Temple and Lehmann bounds for a potential that changes its power in two dimensions, |m| = 1

In the continuum in two dimensions, H = −∇² + V(r) (ħ = 1, mass ½), with V(r) = 30r³/(1 + r). Bound the lowest level E with |m| = 1, using N-term polynomials in r times r^(3/2) e^(−3r) or in r² times r^(3/2) e^(−2r²) as reduced radial functions. Errors are relative to the kinetic energy.

Bounds are rounded outwards (lower ones down, upper ones up). Errors and the gap come from the printed numbers.

Temple's bound, E ≥ ⟨H⟩ − σ²/(ρ − ⟨H⟩) with σ² = ⟨H²⟩ − ⟨H⟩², follows from (H − E)(H − ρ) ≥ 0. It needs a ρ above ⟨H⟩ and no higher than the rest of this sector's spectrum. Interval arithmetic shows V ≥ −3.5 + 18.49r². That harmonic potential, a constant plus b²r² with b = 4.3, adds b(4n + 4) to that constant for n nodes. It therefore has its second level at −3.5 + 4.3·8 ≈ 30.90, so take ρ = 30.9. For reference, node counting gives 14.64488982 < E < 14.64488983, with a kinetic energy near 8.20. The tables give the N-term Ritz upper bound, that state's variance and Temple bound, and Lehmann's lower bound. Brackets give errors from the middle of the node count's interval.

For u = r^(3/2) e^(−3r), Hu/u = 9/r − 9 + 30r³/(1 + r). ⟨1/r⟩ = 2 and ⟨r³/(1 + r)⟩ ≈ 0.266697, so ⟨H⟩ ≈ 17.0009. The square is 81/r² − 162/r + 81 + 540r²/(1 + r) − 540r³/(1 + r) + 900r⁶/(1 + r)², so ⟨H²⟩ ≈ 486.0 − 324.0 + 81.0 + 156.0 − 144.0 + 183.7 ≈ 438.7 and σ² ≈ 149.7. Temple subtracts 149.7/13.90 ≈ 10.77.
With u normalized and ru added, the matrices of 1, H and H² are S ≈ [[1, 0.666667], [0.666667, 0.555556]], H ≈ [[17.0009, 11.6658], [11.6658, 12.7787]] and G ≈ [[438.708, 280.718], [280.718, 477.523]]. From the unrounded entries, Ritz's equation is λ² − 60.0235λ + 730.432 ≈ 0. Lehmann's bound, the best Temple bound in the span, is the root below ρ of det(G − ρH − λ(H − ρS)), here λ² − 116.503λ + 717.994 ≈ 0.
N | Ritz | its σ² | its Temple bound | Lehmann
1 | 17.01 (29%) | 149.7 | 6.23 (103%) | 6.23 (103%)
2 | 16.97 (28%) | 156.9 | 5.70 (109%) | 6.52 (99%)
3 | 15.371 (8.9%) | 56.9 | 11.70 (36%) | 13.06 (19%)
4 | 14.83 (2.3%) | 29.5 | 12.99 (20%) | 14.04 (7.4%)
6 | 14.730 (1.0%) | 15.2 | 13.78 (11%) | 14.36 (3.5%)
8 | 14.659 (0.17%) | 4.35 | 14.39 (3.1%) | 14.571 (0.90%)
At N = 8 (1.5 s), the Ritz state's innermost 1% of probability carries 74% of σ², and its outermost 1% carries 10%.

For u = r^(3/2) e^(−2r²), Hu/u = 16 − 16r² + 30r³/(1 + r). ⟨r²⟩ = 1/2 = 0.5 and ⟨r³/(1 + r)⟩ ≈ 0.22199487, so ⟨H⟩ ≈ 14.6598461. The square is 256 − 512r² + 256r⁴ + 960r³/(1 + r) − 960r⁵/(1 + r) + 900r⁶/(1 + r)², so ⟨H²⟩ ≈ 256.00000 − 256.00000 + 96.00000 + 213.11508 − 174.31296 + 80.55729 ≈ 215.35941 and σ² ≈ 0.44832. Temple subtracts 0.44832/16.240 ≈ 0.02761.
Adding r²u gives S ≈ [[1, 0.5], [0.5, 0.375]], H ≈ [[14.6598, 7.44728], [7.44728, 7.79253]] and G ≈ [[215.359, 113.439], [113.439, 188.742]]. From the unrounded entries, Ritz's equation is λ² − 46.741575λ + 470.20303 ≈ 0. Lehmann's is λ² − 49.938535λ + 516.68182 ≈ 0.
N | Ritz | its σ² | its Temple bound | Lehmann
1 | 14.660 (0.18%) | 0.448 | 14.632 (0.16%) | 14.632 (0.16%)
2 | 14.6536 (0.11%) | 0.310 | 14.634 (0.13%) | 14.6357 (0.11%)
3 | 14.64601 (0.014%) | 0.0601 | 14.6423 (0.032%) | 14.6424 (0.030%)
4 | 14.64501 (0.0015%) | 0.00847 | 14.64448 (0.0050%) | 14.64449 (0.0049%)
6 | 14.6448963 (0.000079%) | 0.000726 | 14.644851 (0.00047%) | 14.644851 (0.00047%)
8 | 14.6448910 (0.000014%) | 0.0001724 | 14.6448803 (0.00012%) | 14.6448804 (0.00011%)
At N = 8 (1.7 s), the Ritz state's innermost 1% of probability carries 31% of σ², and its outermost 1% carries 22%.

With ρ = 30.9, the tables give at best 14.6448804 ≤ E ≤ 14.6448910, a gap of 0.00013%.